Density-matrix bounds for HCCl⁻ as Cl–C–H bends, (5e, 5o)

The model geometry is Cs, with these bond lengths in Å: C–Cl 1.92; C–H 1.14. Angle: H–C–Cl 95°. From there the angle Cl–C–H is set to θ = 75°, 90°, 105°, 120°, 135°, 150°, 165° and 180°. At each point H is the Coulomb Hamiltonian of 5 electrons in the 5 natural orbitals of a ²A″ CASSCF/cc-pVDZ solution, with 10 inner orbitals (8 a′, 2 a″) kept full. This finite model is defined by its integrals in double precision, and its lower bounds say nothing about the continuum.

Orbitals at 90° (Cs labels; main atomic weights):
1 (a′): σ(C–H); C 2p 46%, H 1s 40%
2 (a′): σ(C–Cl); Cl 3p 61%, C 2p 29%
3 (a″): C 2pπ
4 (a′): σ*(C–Cl); C 2p 50%, Cl 3p 20%
5 (a′): σ*(C–H); C 2p 48%, H 1s 37%

E(θ) is H's lowest doublet eigenvalue, in millihartree (mEh) from −497.840 hartree. The correlation energy will mean its depth below Φ, the high-spin determinant of these orbitals with most weight in that state. How do the lower bounds hold up along this path, and what do they prove about its shape?

Energy bounds are rounded outwards (lower ones down, upper ones up). The gaps and percentages that follow come from the printed numbers, and are rounded up where marked ≤.

⟨H⟩ is linear in the one- and two-electron density matrices (the moments), so its minimum under conditions that every state obeys is a lower bound, here certified in interval arithmetic. The minimizing moments are called the optimum. With annihilators a, occupations n = a†a and their total N, ⟨B†B⟩ ≥ 0 for any linear combination B of monomials aa (D), a†a† (Q) or a†a (G). For aaa (T1) or a†aa (T2), the three-electron terms cancel in ⟨B†B + BB†⟩ ≥ 0. With S_z = S = 1/2, the sum rules are ⟨X(N↑ − 3)⟩ = ⟨X(N↓ − 2)⟩ = ⟨XS₊⟩ = 0 for X = 1 or a†a.

Full CI gives the trial state Ψ (²A″), which is numerically exact, so the gaps below are the lower bounds' own slack.
θ | natural occupations | weight of Φ | correlation energy | E ≤
75° | 1.97 1.97 1.00 0.03 0.03 | 0.97 | 36.6 | −19.245
90° | 1.97 1.97 1.00 0.03 0.02 | 0.97 | 35.7 | −35.843
105° | 1.97 1.97 1.00 0.03 0.02 | 0.97 | 35.9 | −34.930
120° | 1.97 1.97 1.00 0.04 0.02 | 0.97 | 37.1 | −20.688
135° | 1.97 1.96 1.00 0.04 0.02 | 0.96 | 39.6 | 4.090
150° | 1.97 1.95 1.00 0.06 0.02 | 0.96 | 43.7 | 36.909
165° | 1.97 1.92 1.00 0.09 0.02 | 0.94 | 49.6 | 73.468
180° | 1.97 1.94 1.00 0.08 0.02 | 0.94 | 48.1 | 102.043

Lower bounds, with each gap as a share of the correlation energy:
θ | DQ | DQG | DQG+T1 | DQG+T1+T2
75° | −69.0 (136%) | −20.431 (3.2%) | −19.405 (0.44%) | −19.263 (0.049%)
90° | −78.7 (120%) | −36.959 (3.1%) | −35.965 (0.34%) | −35.853 (0.028%)
105° | −75.3 (112%) | −35.962 (2.9%) | −35.036 (0.30%) | −34.934 (0.011%)
120° | −59.9 (106%) | −21.714 (2.8%) | −20.783 (0.26%) | −20.690 (≤ 0.0054%)
135° | −34.3 (97%) | 2.989 (2.8%) | 3.999 (0.23%) | 4.088 (≤ 0.0051%)
150° | −1.0 (87%) | 35.635 (2.9%) | 36.809 (0.23%) | 36.908 (≤ 0.0023%)
165° | 34.8 (78%) | 71.849 (3.3%) | 73.339 (0.26%) | 73.467 (≤ 0.0021%)
180° | 56.9 (94%) | 100.243 (3.7%) | 101.928 (0.24%) | 102.041 (≤ 0.0042%)
mean seconds | 0.04 | 0.07 | 0.1 | 0.5

Next is the DQG optimum, uncertified. An eigenvalue is the least value of a condition's mean square over B with coefficients of norm 1 (– if above −10⁻⁵).
θ | DQG gap | largest difference from Ψ's occupations | T1 eigenvalue | T2 eigenvalue | gap closed by T1
75° | 1.186 | 0.0023 | −0.0018 | −0.0030 | 87%
90° | 1.116 | 0.0020 | −0.0019 | −0.0030 | 89%
105° | 1.032 | 0.0022 | −0.0018 | −0.0029 | 90%
120° | 1.026 | 0.0026 | −0.0018 | −0.0029 | 91%
135° | 1.101 | 0.0031 | −0.0020 | −0.0030 | 92%
150° | 1.274 | 0.0039 | −0.0022 | −0.0033 | 92%
165° | 1.619 | 0.0053 | −0.0027 | −0.0039 | 92%
180° | 1.800 | 0.0033 | −0.0032 | −0.0055 | 94%

At 90°, Ψ has the leading weights |22100⟩ 0.972, |20120⟩ 0.0053, |02102⟩ 0.0035 (digits are occupations of that point's natural orbitals, in order). The DQG optimum violates T2, for example on orbitals 1 [σ(C–H)], 4 [σ*(C–Cl)] and 5 [σ*(C–H)]. Take B₁ = a†₅↑a₄↓a₁↓, B₂ = a†₅↑a₅↓a₁↓ and B₃ = a†₄↑a₄↓a₁↓ (braces are anticommutators).
rounded mean of | Ψ | DQG
{B₁†, B₁} = n₁↓n₄↓(1−n₅↑) + (1−n₁↓)(1−n₄↓)n₅↑ = n₅↑ + n₁↓n₄↓ − n₁↓n₅↑ − n₄↓n₅↑ | 0.0111 | 0.0096
{B₂†, B₂} = n₁↓(1−n₅↑)n₅↓ + (1−n₁↓)n₅↑(1−n₅↓) | 0.0049 | 0.0047
{B₃†, B₃} = n₁↓(1−n₄↑)n₄↓ + (1−n₁↓)n₄↑(1−n₄↓) | 0.0040 | 0.0037
{B₁†, B₂} = [n₁↓(1−n₅↑) − (1−n₁↓)n₅↑]a†₄↓a₅↓ = (n₁↓ − n₅↑)a†₄↓a₅↓ | −0.0067 | −0.0067
{B₁†, B₃} = −[n₁↓n₄↓ − (1−n₁↓)(1−n₄↓)]a†₄↑a₅↑ = (1 − n₁↓ − n₄↓)a†₄↑a₅↑ | 0.0061 | 0.0060
{B₂†, B₃} = [n₁↓ + (1−n₁↓)]a†₄↑a†₅↓a₅↑a₄↓ = a†₄↑a†₅↓a₅↑a₄↓ | −0.0034 | −0.0028
For B = B₁ + B₂ − B₃, the last column gives ⟨B†B + BB†⟩ = 0.0096 + 0.0047 + 0.0037 − 2×0.0067 − 2×0.0060 + 2×0.0028 = −0.0018, against 0.0012 in Ψ. Alone, this 3×3 block gives E ≥ −36.947, closing 1.1% of the gap.

That optimum also violates T1, for example on orbitals 1 [σ(C–H)], 2 [σ(C–Cl)] and 4 [σ*(C–Cl)]. Take B₁ = a₄↓a₁↓a₁↑ and B₂ = a₄↓a₂↑a₁↓.
rounded mean of | Ψ | DQG
{B₁†, B₁} = n₁↑n₁↓n₄↓ + (1−n₁↑)(1−n₁↓)(1−n₄↓) = 1 − n₁↑ − n₁↓ − n₄↓ + n₁↑n₁↓ + n₁↑n₄↓ + n₁↓n₄↓ | 0.0116 | 0.0101
{B₂†, B₂} = n₁↓n₂↑n₄↓ + (1−n₁↓)(1−n₂↑)(1−n₄↓) | 0.0022 | 0.0020
{B₁†, B₂} = −[n₁↓n₄↓ − (1−n₁↓)(1−n₄↓)]a†₁↑a₂↑ = (1 − n₁↓ − n₄↓)a†₁↑a₂↑ | 0.0047 | 0.0053
In the last column the cross term's size exceeds the Cauchy–Schwarz limit √(0.0101×0.0020) = 0.0045. For B = B₁ − 2B₂, ⟨B†B + BB†⟩ = 0.0101 + 4×0.0020 − 4×0.0053 = −0.0031, against 0.0016 in Ψ. Alone, this 2×2 block gives E ≥ −36.950, closing 0.8% of the gap.

At 180°, where the DQG gap is largest in mEh, Ψ has the leading weights |22100⟩ 0.943, |20120⟩ 0.018, |21110⟩ 0.015. The DQG optimum violates T2, for example on orbitals 3 [C 2pπ] and 4 [σ*(C–Cl, C–H)]. For B = a†₄↓a₃↓a₃↑, {B†, B} = n₃↑n₃↓(1−n₄↓) + (1−n₃↑)(1−n₃↓)n₄↓ = n₄↓ + n₃↑n₃↓ − n₃↑n₄↓ − n₃↓n₄↓ has the rounded mean 0.0000 in Ψ, but −0.0018 in that optimum. Alone, this inequality gives E ≥ 100.296, closing 2.9% of the gap.

That optimum also violates T1, for example on orbitals 2 [σ(C–Cl)] and 3 [C 2pπ]. For B = a₃↓a₃↑a₂↑, {B†, B} = n₂↑n₃↑n₃↓ + (1−n₂↑)(1−n₃↑)(1−n₃↓) = 1 − n₂↑ − n₃↑ − n₃↓ + n₂↑n₃↑ + n₂↑n₃↓ + n₃↑n₃↓ has the rounded mean 0.0000 in Ψ, but −0.0010 in that optimum. Alone, this inequality gives E ≥ 100.270, closing 1.5% of the gap.

One point's lower bound and another's upper bound enclose E(180°) − E(90°), which the trial energies put at 137.886.
conditions | at least | at most | width over that
DQG | 100.243 − (−35.843) = 136.086 | 102.043 − (−36.959) = 139.002 | 2.1%
DQG+T1 | 101.928 − (−35.843) = 137.771 | 102.043 − (−35.965) = 138.008 | 0.17%
DQG+T1+T2 | 102.041 − (−35.843) = 137.884 | 102.043 − (−35.853) = 137.896 | 0.0087%
DQG+T1 proves that 90° is the lowest of these points in this orbital space, whereas DQG cannot rule out 105°.